Bosons with pair hopping on the sodalite net at filling 1

Each site of the infinite sodalite net (the corners and edges of space-filling truncated octahedra) holds any number of bosons, n = b†b. A site has 4 neighbours.
H = −Σ_⟨ij⟩ K_ij + Σ u_i, with K_ij = b_i†b_j + ¼b_i†²b_j² + h.c. and u = 5n(n − 1).
Bound e, the lowest energy per site at mean density ⟨n⟩ = 1.

Bounds and percentage ranges are rounded outwards (lower ends down, upper ends up). Gaps and other percentages come from the printed numbers.

Anderson's bound writes H as a sum of overlapping cluster Hamiltonians h, each at least its lowest level. Single bonds need no chemical potential here. Each h conserves N = Σ n, so small N can be diagonalized (levels at or near the minimum are rounded down, to certified floors). For the tail of large N, h is bounded by a sum of one-site floors, since K_ij ≤ κ_i + κ_j with κ = ¾n + ¼n².
A bond has h = −K₁₂ + ¼(u₁ + u₂). On |1, 1⟩, |2, 0⟩ (symmetrized) it is [0, −2; −2, 2]. For N = 0…2 the lowest levels are 0, −1, −1.2361. For whole n the floor is n² − 2n ≥ n − 2 on each end, so h ≥ N − 4, which is at least −1 from N = 3 on. So e ≥ 2 × (−1.2361) ≥ −2.473.

For the star of bonds around a site, let h be 0.59u − 1.26n at the centre, plus the mean of 0.41u + 0.02n − 2K over its 4 neighbours. For N = 0…7 the lowest levels are 0, −1.811, −2.419, −2.808, −3.0097, −3.0093, −2.762, −2.284, and none is below −1.590 from there to N = 10. For whole n the floor is 2.45n² − 5.71n ≥ n − 4.26 on the centre and 0.3875n² − 0.8825n ≥ n − 2.215 on each of 4 tips, so h ≥ N − 13.12, which is at least −2.12 from N = 11 on. The stars add up to H with u replaced by u − 1.24n, so e ≥ 1.24 − 3.0097 ≥ −1.770.

Trial states bound e from above. The best Gutzwiller product of one-site states that was found has probabilities P(0), P(1), … ≈ 0.199, 0.619, 0.165, 0.016, 0.001, <0.001, … with |⟨b⟩| = 0.90. From its unrounded amplitudes, on-site energy 2.1718 and hopping −3.5237 give e ≤ −1.351. Products of clusters of 2 sites, holding 1/4 of the bonds, give −1.378. Those of 4 sites, holding 1/2 of the bonds, give −1.410.

In the table, a cluster's bonds first have equal weights within a class, each with its share of its ends. Then each u, n and bond gets its own weight. The chemical potential is optimized for every entry. Sectors up to the listed N are certified one by one, on symmetric states, which hold the lowest level by Perron–Frobenius. A double star is a bond and every bond that touches it. 'With all neighbours' adds every adjacent site, and all bonds among them. Gaps from the reweighted bounds to −1.410 are relative to T = 3.51, the size of the hopping energy in the cluster product.
clusters | sites | N ≤ | states in the largest sector | e ≥ (equal) | e ≥ (reweighted) | gap | seconds
bonds | 2 | 24 | 13 | −2.473 | −2.473 | 30% | 0.06
4-rings | 4 | 8 | 29 | −1.921 | −1.921 | 15% | 0.04
stars | 5 | 11 | 121 | −1.786 | −1.770 | 10% | 0.2
double stars | 8 | 17 | 11514 | −1.694 | −1.655 | 7.0% | 4
bonds with all neighbours | 8 | 17 | 58773 | −1.687 | −1.653 | 6.9% | 30

Once averaged over the lattice's symmetries, a state has the same ⟨n⟩, ⟨u⟩ and ⟨K⟩ throughout each class, and reweighting exploits that. The optimum of the equally weighted bonds with all neighbours has these uncertified averages:
part | averages | its best share of the class's u or K
α: 2 sites of degree 4 | ⟨n⟩ = 1.00, ⟨u⟩ = 1.96 | 0.67
β: 4 sites of degree 1 | ⟨n⟩ = 1.00, ⟨u⟩ = 1.67 | 0.18
γ: 2 sites of degree 2 | ⟨n⟩ = 1.01, ⟨u⟩ = 1.88 | 0.15
1 bond α–α | ⟨K⟩ = 1.68 | 0.27
4 bonds α–β | ⟨K⟩ = 1.79 | 0.44
2 bonds α–γ | ⟨K⟩ = 1.76 | 0.25
1 bond γ–γ | ⟨K⟩ = 1.85 | 0.04
After reweighting, ⟨u⟩ = 1.92 on sites and ⟨K⟩ = 1.79 on bonds. Leaving the weights of n, of u or of the bonds unoptimized gives −1.661, −1.681 or −1.679. With all weights free, also making equivalent sites agree on every P(n) up to n = 4 gives −1.652. At the reweighted optimum (−1.653) the 8-site cluster has N = 8, and P(n) ≈ 0.180, 0.652, 0.157, 0.011, <0.001, … on a site of degree 4, against 0.194, 0.628, 0.163, 0.014, 0.001, <0.001, … in the cluster product. Thus −1.652 ≤ e ≤ −1.410, and the Gutzwiller bound is too high by 1.6% to 8.6% of T.

With the hopping scaled by s, using reweighted stars:
s | e ≥ | Gutzwiller e ≤ | its largest |⟨b⟩|
1/4 | −0.066 | 0.000 | 0
1/2 | −0.347 | −0.039 | 0.50
3/4 | −0.940 | −0.553 | 0.81
5/4 | −2.726 | −2.288 | 0.94
As e is concave in s, the true hopping energy at s = 1 is at least (−2.726 + 1.41)/0.25 = −5.264 and at most (−1.41 + 0.347)/0.5 = −2.126.